Order of two Bloch levels at Γ in an orthorhombic lattice with space group Pba2

A particle in the infinite continuum has H = −∇² + V, with

V = C₁ + 2 C₂ − 2 C₃ − 0.8 C₄
C₁ = sin z
C₂ = cos x cos y cos z
C₃ = cos x cos y sin z
C₄ = sin 2x sin y

The coordinates are the phases bᵢ·r of the cell's reciprocal basis, so ∇² = ∂x² + 0.75∂y² + 1.25∂z², with energies in units of ħ²b₁²/2m. Reciprocal vectors G = (h, j, l) have integer entries, and |G|² = h² + 0.75j² + 1.25l².

At Bloch vector k = (0, 0, 0), sector A is odd under (x, y, z) → (−x + π, y + π, z) and (−x, −y, z). Sector B is odd under (−x + π, y + π, z) and (x + π, −y + π, z). Bound their lowest levels, E_A and E_B, and Δ = E_B − E_A.

Bounds are rounded outwards (lower ones down, upper ones up), and each term in a sum's upper bound is rounded up. Percentages and bounds on Δ come from the printed numbers.

Term by term V ≥ −(1×1 + 2×1 + 2×1 + 0.8×1) = −5.8, and subdividing the cell proves V ≥ v = −3.61.

Sector A has symmetrized waves of kinetic energy 0.75, 1.75, 2, …, of which six are needed.

function | kinetic energy t | mean square
f₁ = sin y | 0.75 | 1/2
f₂ = sin y sin z | 2 | 1/4
f₃ = sin 2x | 4 | 1/2
f₄ = cos x sin 2y sin z | 5.25 | 1/8
f₅ = cos x sin 2y cos z | 5.25 | 1/8
f₆ = sin 2x cos 2y | 7 | 1/4

C₁f₁ = f₂
C₂f₁ = (1/2) f₅
C₃f₁ = (1/2) f₄
C₄f₁ = (1/2) f₃ − (1/2) f₆
Vf₁ = f₂ − 0.4 f₃ − f₄ + f₅ + 0.4 f₆

So f₁ has energy θ = 0.75, and squared couplings (after normalization) w₂ = 1²/2 = 0.5, w₃ = 0.4² = 0.16, w₄ = 1²/4 = 0.25, w₅ = 1²/4 = 0.25 and w₆ = 0.4²/2 = 0.08. Orthogonal to f₁, H ≥ t + v ≥ 1.75 − 3.61 = −1.86. By the Schur complement, any E below −1.86 with Σ w/(t + v − E) ≤ θ − E is a lower bound. At E = −1.87 the sum is 0.5/0.26 + 0.16/2.26 + 0.5/3.51 + 0.08/5.26 ≤ 1.924 + 0.071 + 0.143 + 0.016 = 2.154, and θ − E = 2.62, so E_A ≥ −1.87. Temple's inequality gives nothing from f₁, since −1.86, the bound on the sector's second level, doesn't exceed θ. V averages 0 in f₂, so f₁ + u f₂ has energy (0.75 + u + u²)/(1 + 0.5 u²), and u = −0.64 gives E_A ≤ 0.44.

Sector B starts at t = 0.75, 1, 1.75, …, of which seven are needed.

function | t | mean square
g₁ = cos y | 0.75 | 1/2
g₂ = cos y sin z | 2 | 1/4
g₃ = cos x cos z | 2.25 | 1/4
g₄ = cos x sin z | 2.25 | 1/4
g₅ = cos x cos 2y cos z | 5.25 | 1/8
g₆ = cos x cos 2y sin z | 5.25 | 1/8
g₇ = sin 2x sin 2y | 7 | 1/4

C₁g₁ = g₂
C₂g₁ = (1/2) g₃ + (1/2) g₅
C₃g₁ = (1/2) g₄ + (1/2) g₆
C₄g₁ = (1/2) g₇
Vg₁ = g₂ + g₃ − g₄ + g₅ − g₆ − 0.4 g₇

Here θ = 0.75, and w₂ = 1²/2 = 0.5, w₃ = 1²/2 = 0.5, w₄ = 1²/2 = 0.5, w₅ = 1²/4 = 0.25, w₆ = 1²/4 = 0.25 and w₇ = 0.4²/2 = 0.08. E must stay below 1 − 3.61 = −2.61. At E = −2.62 the sum is 0.5/1.01 + 1/1.26 + 0.5/4.26 + 0.08/6.01 ≤ 0.496 + 0.794 + 0.118 + 0.014 = 1.422, and θ − E = 3.37, so E_B ≥ −2.62. Temple fails, as −2.61 ≤ θ. V averages 0 in g₂, so g₁ + u g₂ has energy (0.75 + u + u²)/(1 + 0.5 u²), and u = −0.64 gives E_B ≤ 0.44.

So far −3.06 ≤ Δ ≤ 2.31, which leaves the order open. Now let P project on a sector's n functions of least kinetic energy, listed above or not. Ritz's upper bound ignores the rest. Schur's lower bound keeps the couplings to them, but lowers V to −3.61 among them. Aronszajn's lowers W = V + 3.61 ≥ 0 to WP(PWP)⁻¹PW, and also bounds the second level, which Temple's inequality needs.

sector | n | Ritz (upper) | Schur | Aronszajn | Temple | (upper − best lower)/splitting | time
A | 1 | 0.75 | −1.87 | −1.87 | no bound | 387% | 4 ms
A | 4 | 0.44 | −0.83 | −0.69 | no bound | 167% | 4 ms
A | 9 | 0.38 | −0.02 | 0.05 | −1.17 | 49% | 4 ms
A | 20 | 0.261 | 0.219 | 0.221 | 0.060 | 5.9% | 5 ms
A | 47 | 0.23767 | 0.23665 | 0.23668 | 0.22498 | 0.15% | 9 ms
A | 108 | 0.236876 | 0.236854 | 0.236855 | 0.236461 | 0.0031% | 26 ms
A | 238 | 0.23685754 | 0.23685748 | 0.23685748 | 0.23685580 | 8.9×10⁻⁶% | 0.1 s
B | 1 | 0.75 | −2.62 | −2.62 | no bound | 497% | 4 ms
B | 3 | 0.75 | −2.33 | −1.79 | no bound | 375% | 4 ms
B | 7 | −0.22 | −0.90 | −0.74 | no bound | 77% | 4 ms
B | 19 | −0.408 | −0.458 | −0.454 | −0.751 | 6.8% | 6 ms
B | 43 | −0.4372 | −0.4421 | −0.4417 | −0.4927 | 0.66% | 9 ms
B | 95 | −0.44079 | −0.44091 | −0.44091 | −0.44311 | 0.018% | 22 ms
B | 218 | −0.44088893 | −0.44088906 | −0.44088906 | −0.44089375 | 1.9×10⁻⁵% | 90 ms

Hence −0.67774660 ≤ Δ ≤ −0.67774641, and B is lower. Among all the levels at this k (uncertified), E_A is band 3 and E_B is band 2.

First-order perturbation theory gives Δ = 0, missing the splitting. Second order gives 0.75 − 0.5/1.25 − 0.16/3.25 − 0.5/4.5 − 0.08/6.25 ≈ 0.17686 for A, which is provably too low, by about 8.9% of |Δ|. For B it gives 0.75 − 0.5/1.25 − 1/1.5 − 0.5/4.5 − 0.08/6.25 ≈ −0.44058, which is provably too high, by about 0.046% of |Δ|.

Against E_B ≈ −0.441, at n = 7 the Ritz value, −0.223, is 0.218 too high and the Schur bound, −0.892, is 0.451 too low. The omitted part of the state has mean kinetic energy 5.5 and mean potential −1.3 (uncertified), where the bound assumes −3.61. Giving every omitted function the least of their kinetic energies, 3, makes the Schur bound −1.544, which multiplies its error by 2.4. Using the floor −5.8 instead makes the Schur bound −2.929, which multiplies its error by 5.5.